Ising model on the square-octagon lattice, with J₁, J₂, W and h

The infinite square-octagon lattice consists of the integer points (x, y) with exactly one coordinate divisible by 3, with metric R² = x² + y². Each site has a spin σ = ±1, and H = Σ J σᵢσⱼ + Σ W σᵢσⱼσₖ − Σ h σᵢ, counting each pair once, with couplings labelled by symmetry class. W acts on every image of the triangle (1,0), (2,0), (0,1) (2 per site).

class | R² | example | pairs per site
1 | 1 | (1,0) to (2,0) | 1/2
2 | 2 | (1,0) to (0,1) | 1

Bound the ground-state energy per site, E₀, for (J₁, J₂, W, h) = (4, 1, 1, 1), (6, 2, −2, 1) and (3, −2, 1, 2).

With spatial averages M = ⟨σ⟩, C = ⟨σᵢσⱼ⟩ and T = ⟨σᵢσⱼσₖ⟩, the energy per site is E = (1/2)J₁C₁ + J₂C₂ + 2WT − hM. An inequality that holds in every state of a small cluster can be averaged over all the cluster's symmetry images. That makes it a linear constraint on these moments in any configuration, periodic or not. Below, a, b, c, … are the values on a cluster's sites, in order, and brackets give the classes of their pairs. Each step adds a constraint that the last optimum violates, and minimizes E again. The steps were picked from a wider search, with the final certificate known.

For (4, 1, 1, 1), E = −M + 2C₁ + C₂ + 2T. Term by term, E ≥ −6 at the moments (M, C₁, C₂, T) = (1, −1, −1, −1).
On the pair a (1,0), b (0,1) [in class 2], L₁ = ⟨(1−a)(1−b)⟩ = 1 − 2M + C₂ ≥ 0. It was −2 at the last optimum; now linear programming gives E ≥ −5 at (0, −1, −1, −1).
On the triangle a (1,0), b (2,0), c (0,1) [ab in class 1; abc in T], ⟨(1−a)(1−b)(1+c) + (1+a)(1+b)(1+c)⟩ = 2 + 2M + 2C₁ + 2T, so L₂ = 1 + M + C₁ + T ≥ 0. It was −1; now E ≥ −4 at (1, −1, 1, −1).
On (1,0), (2,0) [in class 1], L₃ = ⟨(1−a)(1−b)⟩ = 1 − 2M + C₁ ≥ 0. It was −2; now E ≥ −10/3 at (1/3, −1/3, −1/3, −1).
On a (1,0), b (2,0), c (0,1), d (3,1), e (0,2), f (1,3), add these lines, whose means follow the arrows:
  −(b + e) → −2M
  −ac → −C₂
  be − df → 0, in a further class 5, with R² = 8
  abc + abd + ace + cef → 4T
Over 2⁶ states the least sum is −3, so L₄ = 3 − 2M − C₂ + 4T ≥ 0. It was −4/3; now E ≥ −13/4 at (1/4, −1/2, −1/2, −3/4).
The certificate is E + 13/4 = (17/16)L₁ + (7/4)L₂ + (1/4)L₃ + (1/16)L₄, in which no term is negative. From above, a search of periodic cells suggests σ = −1 only where 2x + 3y ≡ 0, 2 mod 6 (8-site cell). Per cell 3 of 4 and 6 of 8 pairs are antiparallel, which matches the optimum, so E₀ = −13/4.
Relative to the ordering energy (a uniformly random configuration’s energy minus this one’s), 13/4, the gap went 85%, 54%, 23%, 2.6%, 0, and dropping one constraint reopens it to 19% (L₁), 54% (L₂), 7.7% (L₃) or 2.6% (L₄). For general couplings the multipliers are (14J₂ + 6W + h − J₁)/16 on L₁, (J₁ + 2J₂ + 2W − h)/4 on L₂, (J₁ − 2J₂ − 2W + h)/4 on L₃ and (6W + h − J₁ − 2J₂)/16 on L₄. Varying h alone, the proof holds for 0 ≤ h ≤ 8. Above 8 the structure is beaten by σ = −1 only where y ≡ 2 mod 3 (4-site cell), with moments (1/2, 0, 0, −1/2).

For (6, 2, −2, 1), E = −M + 3C₁ + 2C₂ − 4T. With L₁ to L₄, E ≥ −9 at (0, −1, −1, 1).
On (1,0), (2,0), (0,1) [ac in class 2; abc in T], ⟨(1−a)(1−b)(1−c) + (1+a)(1−b)(1+c)⟩ = 2 − 2M + 2C₂ − 2T, so L₅ = 1 − M + C₂ − T ≥ 0. It was −1; now E ≥ −8 at (−1, −1, −1, 1).
On the sites of L₃, L₆ = ⟨(1+a)(1+b)⟩ = 1 + 2M + C₁ ≥ 0. It was −2; now E ≥ −7 at (0, −1, 0, 1).
On the sites of L₂, ⟨(1−a)(1−b)(1−c) + (1+a)(1+b)(1−c)⟩ = 2 − 2M + 2C₁ − 2T, so L₇ = 1 − M + C₁ − T ≥ 0. It was −1; now E ≥ −16/3 at (−1/3, −1/3, −1/3, 1).
On the sites of L₄, add:
  b + e → 2M
  −ac → −C₂
  be − df → 0, in class 5
  −(abc + abd + ace + cef) → −4T
Over 2⁶ states the least sum is −3, so L₈ = 3 + 2M − C₂ − 4T ≥ 0. It was −4/3; now E ≥ −21/4 at (−1/4, −1/2, −1/2, 3/4).
The certificate is E + 21/4 = (33/16)L₅ + (21/16)L₆ + (27/16)L₇ + (1/16)L₈. Take σ = +1 only where 2x + 3y ≡ 0, 2 mod 6 (8-site cell). Per cell 3 of 4 and 6 of 8 pairs are antiparallel, which matches the optimum, so E₀ = −21/4.
Relative to the ordering energy, 21/4, the gap went 71%, 52%, 33%, 1.6%, 0, and dropping one constraint reopens it to 22% (L₅), 33% (L₆), 26% (L₇) or 1.6% (L₈). The simpler choice of σ = +1 everywhere has moments (1, 1, 1, 1), so the certificate's nonzero term is L₆ = 4, and it lies (21/16)·4 = 21/4 above the lower bound.

For (3, −2, 1, 2), E = −2M + (3/2)C₁ − 2C₂ + 2T. With L₁ to L₈, E ≥ −59/14 at (1/7, −5/7, 1, −3/7).
On the sites of L₅, ⟨(1−a)(1−b)(1+c) + (1+a)(1−b)(1−c)⟩ = 2 − 2M − 2C₂ + 2T, so L₉ = 1 − M − C₂ + T ≥ 0. It was −4/7; now E ≥ −7/2 at (0, −1, 1, 0).
The certificate is E + 7/2 = (3/4)L₂ + (3/4)L₃ + (5/4)L₉ + (3/4)(1 − C₂). Take σ = −1 only where x + y ≡ 0 mod 2 (8-site cell). Per cell 4 of 4 and 0 of 8 pairs are antiparallel, which matches the optimum, so E₀ = −7/2.
Relative to the ordering energy, 7/2, the gap went 20%, 0, and dropping one constraint reopens it to 20% (L₉). Dropping just L₂ or L₃ costs nothing. As M = (1/4)L₂ − (1/4)L₃ − (1/4)L₉ + (1/4)(1 − C₂), any configuration within ε of E₀ has −(1/3)ε ≤ M ≤ (1/3)ε.

The searches whose results were kept took 0.4 s.